The best order of 8 unequal inverse-square repellers in a linear harmonic trap

8 classical particles move on the x axis: 5 of kind A (charge q = 3, trap energy 1.5x²), 2 of kind B (charge q = 4, trap energy 2x²) and 1 of kind C (charge q = 9, trap energy 4.5x²). A pair at distance r adds qq′/r². Find the order in the ground state, and enclose its energy E₀.

Bounds, including the cost of other orders, are rounded outwards (lower ones down, upper ones up) after allowing for numerical error, which can move even a round value, and the closest rival's energy is rounded down and its slack up. Percentages come from the printed bounds.

Clusters first. Write each trap energy as kx²/2. The k total 32, so Lagrange's identity bounds the trap energy below by Σ_pairs kk′r²/64, and each pair can be minimized alone.
pair | number | energy | best r | minimum
AA | 10 | (9/64)r² + 9/r² | 2.828 | 2.2500
AB | 10 | (3/16)r² + 12/r² | 2.828 | 3.0000
AC | 5 | (27/64)r² + 27/r² | 2.828 | 6.7500
BB | 1 | (1/4)r² + 16/r² | 2.828 | 4.0000
BC | 2 | (9/16)r² + 36/r² | 2.828 | 9.0000
So E₀ ≥ 108.24. The sum of a triple's three such pair energies has the minimum (certified as below) AAA 8.267 (×10), ABA 9.922 (×20), ACA 17.788 (×10), ABB 12.123 (×5), ACB 21.388 (×10), BCB 25.417 (×1). Each pair lies in 6 triples, and dividing the total by 6 gives E₀ ≥ 126.48. The 70 clusters of 4, divided by 15, give 145.23. The 56 clusters of 5, divided by 20, give 160.57.

In a fixed order each pair energy is convex in x′ − x, so it lies above its tangent at trial positions, a constant force 2qq′/r³. The particles then decouple. With G the net force on one from the others, minimizing kx²/2 − Gx gives E ≥ E_trial − Σ (kx − G)²/(2k) for that whole order. Take AAABCBAA at −4.358, −3.149, −2.101, −1.028, 0.398, 1.87, 3.032, 4.258. For each later particle, a row gives the distance, the pair energy and the force on that particle.
A₁ | 1.209, 6.157294, 10.18576 | 2.257, 1.766767, 1.56559 | 3.33, 1.082163, 0.64995 | 4.756, 1.193658, 0.50196 | 6.228, 0.309374, 0.09935 | 7.39, 0.164799, 0.0446 | 8.616, 0.121236, 0.02814
A₂ | 1.048, 8.194453, 15.63827 | 2.121, 2.667472, 2.5153 | 3.547, 2.146058, 1.21007 | 5.019, 0.476373, 0.18983 | 6.181, 0.235573, 0.07622 | 7.407, 0.164043, 0.04429
A₃ | 1.073, 10.422738, 19.42728 | 2.499, 4.323458, 3.46015 | 3.971, 0.760994, 0.38328 | 5.133, 0.341586, 0.13309 | 6.359, 0.222569, 0.07
B₄ | 1.426, 17.703676, 24.82984 | 2.898, 1.905124, 1.31479 | 4.06, 0.727996, 0.35862 | 5.286, 0.429464, 0.16249
C₅ | 1.472, 16.614485, 22.57403 | 2.634, 3.891636, 2.95492 | 3.86, 1.812129, 0.93893
B₆ | 1.162, 8.887283, 15.29653 | 2.388, 2.104324, 1.76242
A₇ | 1.226, 5.987721, 9.7679
particle | G | kx | slack
A₁ | −13.07535 | −13.074 | 3.038×10⁻⁷
A₂ | −9.48822 | −9.447 | 0.0002832
A₃ | −6.26994 | −6.303 | 0.0001822
B₄ | −4.07321 | −4.112 | 0.0001881
C₅ | 3.53414 | 3.582 | 0.0001273
B₆ | 7.50233 | 7.48 | 6.233×10⁻⁵
A₇ | 9.09608 | 9.096 | 1.067×10⁻⁹
A₈ | 12.77417 | 12.774 | 4.817×10⁻⁹
The rows' pair energies sum to 10.795291 + 13.883972 + 16.071345 + 20.76626 + 22.31825 + 10.991607 + 5.987721, and the trap adds 100.789417. The minimum for AAABCBAA is therefore in [201.60301, 201.60387].

trial for AAABCBAA | lower | upper | gap/E₀
equal spacing 1.2 from −4.3, matched to the equilibrium | 54 | 208 | 76%
equilibrium rounded to 0.1 | 187 | 202 | 7.4%
equilibrium rounded to 0.01 | 201.557 | 201.606 | 0.024%
equilibrium rounded to 0.001 | 201.60301 | 201.60387 | 0.00043%
Measured from the final upper bound, the cluster bounds leave 46%, 37%, 28% and 20%.

The closest rival, AAACBBAA, taken at −4.28, −3.059, −1.989, −0.608, 0.815, 1.968, 3.112, 4.328, has the unbalanced forces 0.011, −0.018, −0.029, 0.036, −0.0005, 0.036, −0.031, −0.0004, so it can't go below its energy less its slack, 201.6276 − 0.0007 = 201.6269. Certifying all 84 orders (up to reflection) at their equilibria, in interval arithmetic, took 0.3 s. The table has the lowest 14 and the highest two.
rank | order | spacings | E, at least
1 | AAABCBAA | 1.21, 1.05, 1.07, 1.43, 1.47, 1.16, 1.23 | 201.60383
2 | AAACBBAA | 1.22, 1.07, 1.38, 1.42, 1.15, 1.14, 1.22 | 201.6276
3 | AABACBAA | 1.21, 1.14, 1.07, 1.32, 1.47, 1.16, 1.23 | 201.791
4 | AAABCABA | 1.21, 1.05, 1.07, 1.42, 1.37, 1.14, 1.33 | 202.188
5 | AAAACBBA | 1.21, 1.04, 0.99, 1.33, 1.46, 1.23, 1.33 | 202.374
6 | AABACABA | 1.21, 1.14, 1.06, 1.32, 1.37, 1.14, 1.33 | 202.380
7 | AAACBABA | 1.22, 1.07, 1.38, 1.42, 1.06, 1.11, 1.32 | 202.430
8 | AAACABBA | 1.22, 1.07, 1.38, 1.32, 1.05, 1.21, 1.32 | 202.593
9 | AABCAABA | 1.22, 1.16, 1.47, 1.32, 0.98, 1.11, 1.32 | 202.65
10 | ABAACABA | 1.32, 1.11, 0.98, 1.32, 1.36, 1.14, 1.33 | 203.24
11 | AAABCAAB | 1.21, 1.05, 1.07, 1.42, 1.36, 1.04, 1.25 | 203.62
12 | AAAACBAB | 1.21, 1.04, 0.99, 1.32, 1.45, 1.13, 1.26 | 203.75
13 | AAABBCAA | 1.20, 1.04, 1.06, 1.11, 1.42, 1.49, 1.25 | 203.77
14 | AABACAAB | 1.21, 1.14, 1.06, 1.32, 1.36, 1.04, 1.25 | 203.81
83 | BAAAAABC | 1.22, 0.99, 0.93, 0.90, 0.90, 1.01, 1.48 | 221.06
84 | BBAAAAAC | 1.33, 1.06, 0.92, 0.90, 0.90, 0.94, 1.37 | 221.78
The first equilibrium's energy is at most 201.60384. So 201.60383 ≤ E₀ ≤ 201.60384, and the ground state is AAABCBAA. Any inequivalent order costs at least 0.023 more, about 0.011% of E₀.